Lower bounds from smaller clusters, for t K⁺ p̄ μ⁻

Four point charges move in continuous three-dimensional space, with H = Σ pᵢ²/2mᵢ + Σᵢ<ⱼ qᵢqⱼ/rᵢⱼ and ħ = 1. Particles 1 to 4 are t, p̄, K⁺, μ⁻, with charges +1, −1, +1, −1 and masses 26.58, 8.88, 4.672, 1 in muon masses, so that energies are in muonic hartree. Only Coulomb forces act, and nothing decays. E is the bottom of the spectrum, at zero total momentum. Labels such as 12 name groups of particles. Bound E by splitting H.

Bounds are rounded outwards (lower ones down, upper ones up). Gaps, and percentages of them, come from the printed numbers.

If H is split into pieces, E is at least the sum of their ground energies. An attraction −g/r with kinetic energy νk²/2, where the momentum k is conjugate to the separation, has the ground energy −g²/(2ν). An isolated pair has ν = 1/mᵢ + 1/mⱼ:
attracting pairs | g | ν | energy alone
12 | 1 | 1/26.58 + 1/8.88 | −3.328
14 | 1 | 1/26.58 + 1 | −0.4819
23 | 1 | 1/8.88 + 1/4.672 | −1.531
34 | 1 | 1/4.672 + 1 | −0.4118

Drop the repulsions (13, 24) and divide each particle's kinetic energy equally among its attractions. Rounded down, the pairs get ν₁₂ = 0.07511; ν₁₄ = 0.5188; ν₂₃ = 0.1633; ν₃₄ = 0.6070, so E ≥ −½[1/0.07511 + 1/0.5188 + 1/0.1633 + 1/0.6070] ≥ −11.507. Better, particle 1 gives all to 12; 2 gives all to 12; 3 gives all to 23; 4 gives 0.5 to 14 and 0.5 to 34. Then ν₁₂ = 0.1502; ν₁₄ = ν₃₄ = 0.5; ν₂₃ = 0.2140, and E ≥ −½[1/0.1502 + 2 × 1/0.5 + 1/0.2140] ≥ −7.666.

At zero total momentum p₁ can be eliminated, and any combination Σcₙpₙ with cⱼ − cᵢ = 1 (and c₁ = 0) is conjugate to the separation of i and j. A semidefinite program picks
k₁₂ = p₂ + 0.482p₃ + 0.288p₄, ν₁₂ = 0.1442
k₁₄ = 0.018p₂ + 0.069p₃ + p₄, ν₁₄ = 0.573
k₂₃ = −0.142p₂ + 0.858p₃ + 0.222p₄, ν₂₃ = 0.275
k₃₄ = −0.011p₂ − 0.146p₃ + 0.854p₄, ν₃₄ = 0.598
To three decimals, Σνk² is 0.15p₂² + 0.251p₃² + 1.035p₄² + 0.075p₂·p₃ + 0.075p₂·p₄ + 0.075p₃·p₄, and twice the kinetic energy is 0.15p₂² + 0.252p₃² + 1.038p₄² + 0.075p₂·p₃ + 0.075p₂·p₄ + 0.075p₃·p₄. Unrounded, the latter minus the former is positive semidefinite. So E ≥ −½[1/0.1442 + 1/0.573 + 1/0.275 + 1/0.598] ≥ −6.995.

A triple can also keep part of a repulsion. Each takes a positive part of the kinetic form, which fixes its three ν (rounded here, with their shares of the isolated values; the rest of each is spent in triples that lack that pair). Its energy is at least inf (hφ)/φ for its Hamiltonian h and any φ > 0 (Barta). Here log φ is a polynomial of 255 terms in compactified distances, and Bernstein expansions verify the infimum. With optimized shares:
124: potential −0.44/r₁₂ − 0.9/r₁₄ + 0.87/r₂₄, with ν₁₂ = 0.06611 (44%), ν₁₄ = 0.27620 (27%), ν₂₄ = 0.15704 (14%). Its pair 14 alone would have −1.466, and the triple is above −1.4756.
123: potential −0.56/r₁₂ − 0.91/r₂₃ + 0.91/r₁₃, with ν₁₂ = 0.08408 (56%), ν₂₃ = 0.22201 (68%), ν₁₃ = 0.06220 (25%). Its pair 12 alone would have −1.865, and the triple is above −1.8790.
234: potential −0.09/r₂₃ − 0.46/r₃₄ + 0.13/r₂₄, with ν₂₃ = 0.06819 (21%), ν₃₄ = 0.51643 (43%), ν₂₄ = 0.25280 (23%). Its pair 34 alone would have −0.2049, and the triple is above −0.2063.
134: potential −0.1/r₁₄ − 0.54/r₃₄ + 0.09/r₁₃, with ν₁₄ = 0.4581 (44%), ν₃₄ = 0.6337 (52%), ν₁₃ = 0.0145 (5.8%). Its pair 34 alone would have −0.2301, and the triple is above −0.2350.
So E ≥ −1.4756 − 1.8790 − 0.2063 − 0.2350 ≥ −3.796.

Alternatively, keep all six forces. At each distance R of its nuclei, a hydrogen molecule's electrons lie above the clamped curve W(R), which includes 1/R and is bounded below separately. Let −ε(s) be the resulting lower bound on the nuclear motion sk²/2 + W, so that ε(0) = 1.1746. Let 2 and 4 play the molecule's electrons, with an inverse mass of at least a = 0.1126, and keep only the relative motion of 1 and 3, whose inverse masses, rounded down, add up to ν = 0.25162. Scaling gives s = ν/a ≥ 2.2, and E ≥ −ε/a = −1.0118/0.1126 ≥ −8.986. Better, give a share θ of the whole potential to this molecule, with a = 0.1126, and the rest to a second, of opposite charges, in which 1 and 3 play the electrons, with inverse mass b = 0.03762. What is left lets the nuclei vibrate with s = (0.25162 − 2b)/a ≥ 1.5 and (1.1126 − 2a)/b ≥ 23. So E ≥ −1.0118θ²/a − 1.0118(1 − θ)²/b, whose maximum, near θ = 0.750, is at least −6.736. The value ε = 1.0118 isn't set by the well, but is all that is proved about W beyond R = 170.

From above, the separately calculated fragments 12 + 34 give E ≤ −3.739, which 200 correlated Gaussians don't improve. Relative to that energy:
pieces | E ≥ | gap | seconds
pairs, equal shares | −11.507 | 208% | –
pairs, tuned shares | −7.666 | 105% | –
pairs, mixed momenta | −6.995 | 87% | 0.06
triples | −3.796 | 1.5% | 100
one hydrogen molecule | −8.986 | 140% | –
two hydrogen molecules | −6.736 | 80% | –
Thus −3.796 ≤ E ≤ −3.739, from the row for triples. Triples close 98% of the gap that pairs leave.

The rest is uncertified. The triples' own trial energies add up to −3.770, so up to about 46% of their gap comes from bounding them, and the rest from the splitting. With the repulsions dropped, the best triples would give about −6.86. The last column is the loss, relative to |E|, of the best splitting without that triple and its copies.
triple | loss without it
124 | 13%
123 | 41%
234 | 0.61%
134 | under 0.5%